Cutting an eight-site piece of the triangular lattice into fragments: lower bounds in the Hubbard model

The sites, with one orbital each, lie on a triangular grid:

 1   2   3   4
   5   6       7
     8

The 11 nearest-neighbour bonds are 1–2–3–4, 5–6, 1–5, 2–5, 2–6, 3–6, 4–7, 5–8 and 6–8. The Hamiltonian is H = −t Σ hᵢⱼ + U Σ nᵢ↑nᵢ↓, where hᵢⱼ = Σσ (c†ᵢσ cⱼσ + h.c.) hops along a bond. Here t = −1 and U = 12, so energies are in units of |t|.

We bound E₀, the lowest energy of this finite lattice model with seven electrons, using interacting pieces of at most six sites.

Bounds are rounded outwards (lower ones down, upper ones up, after a tiny safety margin that can shift even round values). Gaps and percentages come from the printed numbers.

From above, the best determinant found, with Sᶻ = 5/2, gives −3.569 and a Lanczos vector of spin 1/2 over 3920 determinants gives E₀ ≤ −4.167, with a hopping energy of −5.41. For a lower bound, put xᵢ = nᵢ − 1 and qᵢ = xᵢ²/2. Since Σxᵢ = −1, the on-site terms equal 12Σqᵢ − 6, and any multiple μ(Σxᵢ + 1) can be subtracted. If H is cut into pieces, E₀ is at least the sum of their lowest eigenvalues, each taken over all electron numbers N and spins S (Anderson's bound).

Start with the stars (a site and its neighbours). A piece that lies inside a larger one is dropped. Each term is shared equally among those of the five pieces that contain it. Here μ = −4.2, which leaves a constant of −1.8. Like pieces share a row.

piece | how many | N, S | energy ≥
0.5(h₁₂ + h₁₅) + (1/3)(h₂₃ + h₂₅ + h₃₆ + h₅₆) + 0.25h₂₆ + 6q₁ + 3(q₂ + q₃ + q₆) + 4q₅ + 2.1x₁ + 1.05(x₂ + x₃ + x₆) + 1.4x₅ | 2 | 4, 0 | −0.705
0.5(h₁₂ + h₁₅ + h₅₈ + h₆₈) + (1/3)(h₂₅ + h₅₆) + 0.25h₂₆ + 6(q₁ + q₈) + 3(q₂ + q₆) + 4q₅ + 2.1(x₁ + x₈) + 1.05(x₂ + x₆) + 1.4x₅ | 1 | 4, 0 | −0.762
(1/3)(h₂₃ + h₃₆) + 0.25h₂₆ + 0.5h₃₄ + 3(q₂ + q₃ + q₆) + 6q₄ + 1.05(x₂ + x₃ + x₆) + 2.1x₄ | 1 | 3, 1/2 | −0.400
0.5h₃₄ + h₄₇ + 3q₃ + 6q₄ + 12q₇ + 1.05x₃ + 2.1x₄ + 4.2x₇ | 1 | 3, 1/2 | −0.528

So E₀ ≥ −1.8 − 2×0.705 − 0.762 − 0.400 − 0.528 = −4.900. The pieces' ground states disagree: ⟨h₃₄⟩ is −0.85 in {2, 3, 4, 6} but −0.43 in {3, 4, 7} (the symmetry-averaged trial state has −0.55), and ⟨q₃⟩ is 0.013 in {3, 4, 7} but 0.186 in {2, 3, 4, 6} (the trial state has 0.085). Moving a little of a term to the piece where it contributes the higher energy raises the sum.

The next table tunes the shares, then adds a free-electron piece that spans the whole graph (its minimum is −Σ|one-electron levels|), and then lets overlapping pieces trade terms Sᵢ·Sⱼ, xᵢxⱼ and longer hops that cancel in the sum. Each entry has its own tuned μ. A linking piece is a bond that those rings miss, with its neighbours if that makes at most six.

pieces | how many | sites in each | equal | tuned | free piece | trades | gap/hopping energy | seconds
bonds | 11 | 2 | −9.951 | −9.831 | −7.911 | −7.911 | 69% | 0.4
stars | 5 | 3–5 | −4.879 | −4.522 | −4.522 | −4.416 | 4.6% | 2.1
connected triples | 16 | 3 | −6.698 | −4.959 | −4.959 | −4.951 | 14% | 3.3
connected sets of four | 19 | 4 | −6.128 | −4.725 | −4.725 | −4.579 | 7.6% | 5.0
fused triangles (joined in pairs where they share a bond) with linking pieces | 4 | 4–5 | −5.055 | −4.601 | −4.601 | −4.504 | 6.2% | 1.5
bonds with all their neighbours | 4 | 5–6 | −4.748 | −4.271 | −4.271 | −4.248 | 1.5% | 12

For the bonds with all their neighbours, the three steps remove 82%, 0% and 4% of the equal shares' gap.

Here is a whole certificate on the bonds with all their neighbours, with the shares from the column “tuned” rounded. Here μ = −3.91, which leaves a constant of −2.09. Copies are images under the symmetry (1↔8, 2↔6). A piece's slack is its mean in the symmetry-averaged trial state less its bound.

piece | copies | N, S | energy ≥ | slack
0.02(q₁ + q₂ + q₃) + 0.01(q₅ + q₆) + 0.01(x₁ + x₂ + x₃) | 2 | tie, 2 to 5 electrons | −0.001 | 0.004
h₁₂ + h₁₅ + h₂₅ + h₅₆ + h₅₈ + h₆₈ + 0.67(h₂₃ + h₃₆) + 0.84h₂₆ + 11.98(q₁ + q₅ + q₈) + 10.62(q₂ + q₆) + 4.25q₃ + 3.9(x₁ + x₈) + 3.47(x₂ + x₆) + 1.01x₃ + 3.91x₅ | 1 | 5, 1/2 | −1.481 | 0.049
0.33(h₂₃ + h₃₆) + 0.16h₂₆ + h₃₄ + h₄₇ + 1.35(q₂ + q₆) + 7.71q₃ + 12(q₄ + q₇) + 0.43(x₂ + x₆) + 2.88x₃ + 3.91(x₄ + x₇) | 1 | 4, 1 | −0.708 | 0.056

So E₀ ≥ −2.09 − 2×0.001 − 1.481 − 0.708 = −4.281. The slacks of all copies add up to 0.113, which is this certificate's gap up to rounding, and 50% of that lies in the piece on {2, 3, 4, 6, 7}. The best entry in the table of all the cuts gives −4.248 ≤ E₀ ≤ −4.167.